A quantum dot of 22 unit cubes in three layers

Layer 1:
· A B ·
C D E F
G H I J
K · · ·

Layer 2:
· L M ·
N O P Q
R S T U
· · · ·

Layer 3:
· · · ·
· · V ·
· · · ·
· · · ·

Layers are stacked along z, with x to the right and y up the page. Bound the lowest eigenvalue λ of the continuum −∇² in the union of A to V, with ψ = 0 on its surface. Is the seven-point finite-difference eigenvalue a bound here?

Bounds are rounded outwards (lower ones down, upper ones up). Gaps come from the printed bounds.

Enlarging the dot lowers λ, so the enclosing 4×4×3 box gives λ ≥ π²(1/16 + 1/16 + 1/9) ≥ 2.330. The ball of the same volume 22, with a radius just under 1.7383, lies lower too (Faber–Krahn), so λ ≥ π²/1.7383² ≥ 3.266. Along a wall-to-wall chord of length ℓ, the kinetic energy is at least π²/ℓ² per unit probability. Summed over the axis-parallel chords through a point, 1/ℓ² is 1/16 + 1/9 + 1/9 = 41/144 in E and P; 1/16 + 1/9 + 1/4 = 61/144 in C, D, G, H, I, O, S and T; 1/16 + 1/4 + 1/4 = 9/16 in F, J, N, Q, R and U; 1/9 + 1/4 + 1/4 = 11/18 in A, B, L and M; 1/9 + 1 + 1 = 19/9 in K and V. So λ ≥ 41π²/144 ≥ 2.810.

A plane section, which costs at least its own lowest level (certified separately), can replace two of the chords. Each cube then pays for its section and for the chord normal to it.

normal | sections and their lower bounds | a cheapest cube | λ ≥
x | BEIMPTV 3.26; ADHLOS 3.56; CGKNR 4.69; FJQU 4.93 | E: 3.26 + π²/16 | 3.87
y | CDEFNOPQV 2.88; GHIJRSTU 3.08; ABLM 4.93; K 19.73 | C: 2.88 + π²/9 | 3.97
z | ABCDEFGHIJK 2.26; LMNOPQRSTU 2.28; V 19.73 | E: 2.26 + π²/9 | 3.35

The inscribed 4×2×2 box CDEFGHIJNOPQRSTU gives λ ≤ 9π²/16 ≤ 5.552. A better trial state mixes the normalized ground states of two boxes, each extended by zero: u₁ on CDEFGHIJNOPQRSTU (4×2×2, level 5.552) and u₂ on ABDEHILMOPST (2×3×2, level 6.032). Where they overlap, (∫uᵢuⱼ, ∫∇uᵢ·∇uⱼ) is (0.687, 2.88) for u₁u₂. These are rounded to the safe side, and ψ = 10u₁ + 7u₂ has ∫ψ² ≥ 245.18 and ∫|∇ψ|² ≤ 1253.968, so λ ≤ 5.115.

Hersch's method gives each shared face its own number p, and adds p∫ψ² over that face to the energy on one side and −p∫ψ² on the other, which changes nothing in total. Each cube then separates into intervals with these Robin coefficients at their ends (∞ at walls), and λ is at least the lowest cube's level. The table gives each interval's two coefficients and its ground state, with rounded constants and coordinates measured within the cube, and adds up the exact levels, each rounded down.

cube | x ends: ground state | y | z | level ≥
A | (∞, −0.03): sin(1.55x) | (−1.09, ∞): sinh(0.524(1−y)) | (∞, −0.05): sin(1.54z) | 2.40 − 0.28 + 2.36 = 4.48
B | (0.03, ∞): sin(1.59(1−x)) | (−1.07, ∞): sinh(0.461(1−y)) | (∞, −0.14): sin(1.48z) | 2.52 − 0.22 + 2.17 = 4.47
C | (∞, −1.38): sinh(1.11x) | (0.42, ∞): sin(1.80(1−y)) | (∞, 0.01): sin(1.58z) | −1.24 + 3.24 + 2.48 = 4.48
D | (1.38, −0.01): cos(0.955x − 0.97) | (0.41, 1.09): cos(1.12y − 0.35) | (∞, −0.07): sin(1.52z) | 0.91 + 1.25 + 2.32 = 4.48
E | (0.01, 1.28): cos(0.945x − 0.011) | (0.4, 1.07): cos(1.11y − 0.35) | (∞, −0.05): sin(1.54z) | 0.89 + 1.23 + 2.36 = 4.48
F | (−1.28, ∞): sinh(0.943(1−x)) | (0.43, ∞): sin(1.80(1−y)) | (∞, −0.16): sin(1.46z) | −0.89 + 3.25 + 2.13 = 4.49
G | (∞, −0.67): sin(0.963x) | (3.9, −0.42): sin(0.909y + 0.23) | (∞, 0.14): sin(1.66z) | 0.92 + 0.82 + 2.73 = 4.47
H | (0.67, −0.04): cos(0.704x − 0.76) | (∞, −0.41): sin(1.26y) | (∞, −0.02): sin(1.56z) | 0.49 + 1.57 + 2.42 = 4.48
I | (0.04, 0.77): cos(0.810x − 0.049) | (∞, −0.4): sin(1.26y) | (∞, −0.11): sin(1.50z) | 0.65 + 1.59 + 2.24 = 4.48
J | (−0.77, ∞): sin(0.812(1−x)) | (∞, −0.43): sin(1.24y) | (∞, −0.07): sin(1.52z) | 0.65 + 1.52 + 2.32 = 4.49
K | (∞, ∞): sin(πx) | (∞, −3.9): sinh(3.90y) | (∞, ∞): sin(πz) | 9.86 − 15.19 + 9.86 = 4.53
L | (∞, −0.11): sin(1.50x) | (−1.1, ∞): sinh(0.553(1−y)) | (0.05, ∞): sin(1.60(1−z)) | 2.24 − 0.31 + 2.56 = 4.49
M | (0.11, ∞): sin(1.64(1−x)) | (−1.29, ∞): sinh(0.960(1−y)) | (0.14, ∞): sin(1.66(1−z)) | 2.68 − 0.93 + 2.73 = 4.48
N | (∞, −1.34): sinh(1.05x) | (0.36, ∞): sin(1.77(1−y)) | (−0.01, ∞): sin(1.56(1−z)) | −1.10 + 3.13 + 2.44 = 4.47
O | (1.34, −0.22): sin(0.771x + 0.52) | (0.44, 1.1): cos(1.14y − 0.37) | (0.07, ∞): sin(1.61(1−z)) | 0.59 + 1.29 + 2.60 = 4.48
P | (0.22, 1.5): cos(1.12x − 0.19) | (0.61, 1.29): cos(1.25y − 0.45) | (0.05, 3.9): sin(1.29(1−z) + 0.32) | 1.25 + 1.57 + 1.66 = 4.48
Q | (−1.5, ∞): sinh(1.29(1−x)) | (0.5, ∞): sin(1.84(1−y)) | (0.16, ∞): sin(1.67(1−z)) | −1.66 + 3.37 + 2.77 = 4.48
R | (∞, −0.78): sin(0.795x) | (∞, −0.36): sin(1.30y) | (−0.14, ∞): sin(1.48(1−z)) | 0.63 + 1.69 + 2.17 = 4.49
S | (0.78, −0.09): cos(0.708x − 0.83) | (∞, −0.44): sin(1.23y) | (0.02, ∞): sin(1.58(1−z)) | 0.50 + 1.50 + 2.50 = 4.50
T | (0.09, 0.81): cos(0.860x − 0.10) | (∞, −0.61): sin(1.04y) | (0.11, ∞): sin(1.64(1−z)) | 0.73 + 1.08 + 2.68 = 4.49
U | (−0.81, ∞): sin(0.741(1−x)) | (∞, −0.5): sin(1.17y) | (0.07, ∞): sin(1.61(1−z)) | 0.54 + 1.35 + 2.60 = 4.49
V | (∞, ∞): sin(πx) | (∞, ∞): sin(πy) | (−3.9, ∞): sinh(3.90(1−z)) | 9.86 + 9.86 − 15.19 = 4.53

Hence λ ≥ 4.47, set by B, G and N, which beats the planes' 3.97. Subdividing tightens this. Each row below uses the optimal p on its grid for the lower bound, and Rayleigh–Ritz with piecewise triquadratic functions for the upper one. Graded parts grow as 1:3:5 from both ends.

parts per side | numbers p | functions | lower | upper | gap/upper | time
1 | 38 | 85 | 4.49 | 4.75 | 5.5% | 10 ms
2 equal | 416 | 1003 | 4.56 | 4.71 | 3.2% | 60 ms
4 equal | 3776 | 9559 | 4.624 | 4.688 | 1.4% | 0.8 s
4 graded | 3776 | 9559 | 4.639 | 4.684 | 0.96% | 0.9 s
6 graded | 13248 | 34115 | 4.658 | 4.681 | 0.49% | 13 s

On a box, the seven-point Laplacian always underestimates λ. On this region it gives, in floating point:

spacing | inner points | eigenvalue | verdict
1/2 | 85 | 4.664 | inside the enclosure
1/3 | 374 | 4.705 | too high
1/4 | 1003 | 4.710 | too high
1/6 | 3809 | 4.705 | too high
1/8 | 9559 | 4.700 | too high

So it is not a lower bound here.